Weighted clusters for the spin-1/2 Heisenberg model on the stacked triangular lattice, J = (1, 0.8)

Spins 1/2 sit on the infinite stacked triangular lattice (identical layers directly above each other). Its 3D cell has one site (A), and A(1,0,0) is A shifted by (1,0,0) cells. Each cell's four bonds form two symmetry classes:
class 1, J₁ = 1: A–A(1,0,0), A–A(0,1,0), A–A(1,−1,0) (in a layer, making sheets)
class 2, J₂ = 0.8: A–A(0,0,1) (between layers, making chains)
H = Σ J Sᵢ·Sⱼ counts each bond once, with ħ = 1. Bound the ground-state energy per site, e.

Bounds are rounded outwards (lower ones down, upper ones up). Unless stated otherwise, gaps and percentages come from the printed numbers.

Let c₁, c₂ be the means of ⟨S·S⟩ over each class. Then e = 3c₁ + 0.8 c₂. Adding angular momenta shows 6c₁ + 2c₂ ≥ −5/2 on an eight-arm star and 3c₁ ≥ −3/4 on a triangle (A, A(1,0,0), A(0,1,0)). Multiplying by 0.4 and 0.2 and summing gives e ≥ −1.1500.

Any state bounds e from above. These repeat a unit along the given cell vectors, perhaps with commuting or disjoint gates on top, so that interval arithmetic can evaluate them on the infinite lattice.
optimized unit | repeated by | e ≤
six unentangled spins | (2,−1,0) (1,1,0) (0,0,2) | −0.575 + 10⁻⁶
six spins with 24 commuting gates exp(−iθSᶻSᶻ), one a bond, in local axes | (2,−1,0) (1,1,0) (0,0,2) | −0.6965
one 6-site cluster | (2,−1,0) (1,1,0) (0,0,2) | −0.6292
one 6-site cluster joined by two 3-site gates | (2,−1,0) (1,1,0) (0,0,2) | −0.6677

For Anderson's cluster bound, spread one cell's total couplings, 3 for c₁ and 0.8 for c₂, over the matching terms in a cluster, to make an operator W. Averaged over its symmetry copies, ⟨W⟩ = e in the ground state, so e ≥ λ for its lowest eigenvalue λ. The weights can be tuned, and other terms added with weights that cancel over equivalent places, since neither changes that average. These are six of 44 clusters tried with tuned weights, each the best trade-off of bound and simplicity in its size range, except IV, picked as a weaker contrast:
I, a class-2 bond with three of its 14 neighbours: A, A(0,0,1), A(−1,0,0), A(0,−1,0), A(−1,1,0)
II, A with seven of its eight neighbours: A, A(−1,0,0), A(0,−1,0), A(−1,1,0), A(0,1,0), A(1,−1,0), A(0,0,1), A(0,0,−1)
III, A with its eight neighbours: A, A(0,0,1), A(0,0,−1), A(1,0,0), A(−1,0,0), A(0,1,0), A(0,−1,0), A(1,−1,0), A(−1,1,0)
IV, a class-1 triangle with nine of its 15 neighbours: A, A(1,0,0), A(0,1,0), A(1,1,0), A(1,−1,0), A(−1,1,0), A(0,0,1), A(0,0,−1), A(1,0,1), A(1,0,−1), A(0,1,1), A(0,1,−1)
V, A with its eight neighbours and four further sites: A, A(−1,0,0), A(0,−1,0), A(−1,1,0), A(1,0,0), A(0,1,0), A(1,−1,0), A(0,0,1), A(0,0,−1), A(0,−1,1), A(0,−1,−1), A(−1,1,1), A(−1,1,−1)
VI, A with its eight neighbours and seven further sites: A, A(−1,0,0), A(0,−1,0), A(−1,1,0), A(1,0,0), A(0,1,0), A(1,−1,0), A(0,0,1), A(0,0,−1), A(−1,0,1), A(−1,0,−1), A(0,−1,1), A(0,−1,−1), A(−1,1,1), A(−1,1,−1), A(−2,0,0)

The table has certified lower bounds on e, with the number of free weights in brackets. The gap is from a row's best bound to the best trial state's energy, relative to that energy's magnitude, 0.6965.
cluster | sites | bonds by class | equal weights | tuned weights | added pair terms | added four-site terms | gap | seconds
I | 5 | 5+1 | −1.3106 | −1.0431 (2) | −1.0403 (3) | −1.0093 (4) | 45% | <0.1
II | 8 | 9+2 | −1.1166 | −0.8733 (4) | −0.8722 (8) | −0.8442 (49) | 21% | 0.3
III | 9 | 12+2 | −1.1007 | −0.8357 (1) | none free | none free | 20% | 0.2
IV | 12 | 15+6 | −0.9159 | −0.8806 (2) | −0.8799 (3) | −0.8777 (25) | 26% | 0.6
V | 13 | 16+6 | −1.0980 | −0.8289 (8) | −0.8141 (21) | not run | 17% | 2
VI | 16 | 23+8 | −1.0334 | −0.8268 (12) | −0.8108 (37) | not run | 16% | 68
On VI, tuned weights close 61% of the gap from −1.0334 and added pair terms 4.7%. The 9 sites of III beat the 12 of IV by 0.042.

Number the sites of V from 1 to 13. Each row's terms share its weight evenly.
for | terms | equal weight | mean in a ground state of that W | tuned weight
c₁ | 1–2 | 0.1875 | −0.201 | 0.38
c₁ | 1–3, 1–4 | 0.375 | −0.062 | 0.8
c₁ | 1–5 | 0.1875 | 0.111 | 0.36
c₁ | 1–6, 1–7 | 0.375 | −0.350 | 0.73
c₁ | 2–3, 2–4 | 0.375 | −0.361 | 0.27
c₁ | 3–7, 4–6 | 0.375 | −0.180 | 0.26
c₁ | 5–6, 5–7 | 0.375 | −0.450 | 0.21
c₁ | 8–10, 8–12, 9–11, 9–13 | 0.75 | −0.475 | −0.01
c₂ | 1–8, 1–9 | 4/15 | −0.150 | 0.66
c₂ | 3–10, 3–11, 4–12, 4–13 | 8/15 | −0.296 | 0.14
Equal weights let c₁ be −0.475 on 8–10 but 0.111 on the equivalent 1–5. Tuning gives these two terms the weights −0.0025 and 0.36, and both means become −0.186 in a mixture of the tuned W's lowest states. For total Sᶻ = 1/2, 3/2, 5/2, 7/2, 9/2, W's lowest levels are −0.8291, −0.8291, −0.8288, −0.8196, −0.7819, and no other sector goes below the least of them. With these rounded weights, interval Cholesky factorization proves W ≥ −0.8291, so e ≥ −0.8291. The table's −0.8289 comes from a separate certificate, with the weights tuned to seven decimals.

That optimum still tells apart operators that the lattice makes equivalent. Added terms equalize the sets (a), (b) and (c) in turn, each the best of up to four tried, using eleven of the 13 further free weights.
set | added terms | mean just before its turn | weight
(a) | S·S on 1–10, 1–11, 1–12, 1–13 | 0.141 | −0.266
(a) | S·S on 2–8, 2–9 | 0.131 | 0.022
(a) | S·S on 2–10, 2–11, 2–12, 2–13 | 0.059 | −0.173
(a) | S·S on 3–8, 3–9, 4–8, 4–9 | 0.130 | 0.203
(a) | S·S on 5–8, 5–9 | 0.136 | 0.151
(a) | S·S on 6–8, 6–9, 7–8, 7–9 | 0.133 | 0.228
(a) | S·S on 6–12, 6–13, 7–10, 7–11 | 0.057 | −0.165
(b) | S·S on 2–6, 2–7 | 0.234 | 0.121
(b) | S·S on 3–4 | 0.222 | −0.051
(b) | S·S on 3–5, 4–5 | 0.232 | −0.123
(b) | S·S on 6–7 | 0.230 | −0.007
(b) | S·S on 10–12, 11–13 | 0.244 | 0.06
(c) | S·S on 3–12, 3–13, 4–10, 4–11 | −0.269 | 0.046
(c) | S·S on 5–10, 5–11, 5–12, 5–13 | −0.290 | −0.046
The ten earlier weights are now 0.443, 0.788, 0.349, 0.824, 0.205, 0.206, 0.122, 0.063, 0.697, 0.103. With this rounding, W ≥ −0.8143, so e ≥ −0.8143, a gain of 0.0148. With unrounded weights, the three steps bring 86%, 11% and 3% of the gain. The table's −0.8141 comes from a separate certificate, with all 21 free weights tuned to seven decimals.

The best lower bound is the table's entry for VI with added pair terms, whose certificate isn't printed. So −0.8108 ≤ e ≤ −0.6965, which is 0.1215 to 0.2358 below the unentangled state's −0.575. Diagonalizing 16 sites with periods (2,−2,−1) (1,2,−1) (1,0,2) gives an uncertified −0.6925, which the upper bound rules out for the infinite lattice.
uncertified mean | optimum of cluster VI | best trial state | difference × coefficient in e
c₁ | −0.1814 | −0.1537 | 0.0831
c₂ | −0.3331 | −0.2944 | 0.0310
The last column adds up to 0.1141, which differs from cluster VI's gap of 0.1143 owing to rounding.

Retuning cluster V, without added terms, at other values of J₂ gives these bounds, beside its uncertified means:
J₂ | e ≥ | c₁ | c₂
0.2 | −0.6635 | −0.21 | −0.20
0.4 | −0.7093 | −0.20 | −0.26
0.6 | −0.7651 | −0.20 | −0.30
1 | −0.8992 | −0.18 | −0.37
1.2 | −0.9748 | −0.17 | −0.39
1.6 | −1.1371 | −0.15 | −0.42
Used as a trial state at another J₂, the original ground state has energy e + (c₂)(J₂ − 0.8), which can't be below that row's bound. Since e ≤ −0.6965, J₂ = 1.6 gives c₂ ≥ (−1.1371 + 0.6965)/0.8 ≥ −0.551 and J₂ = 0.2 gives c₂ ≤ (−0.6635 + 0.6965)/(−0.6) ≤ −0.055.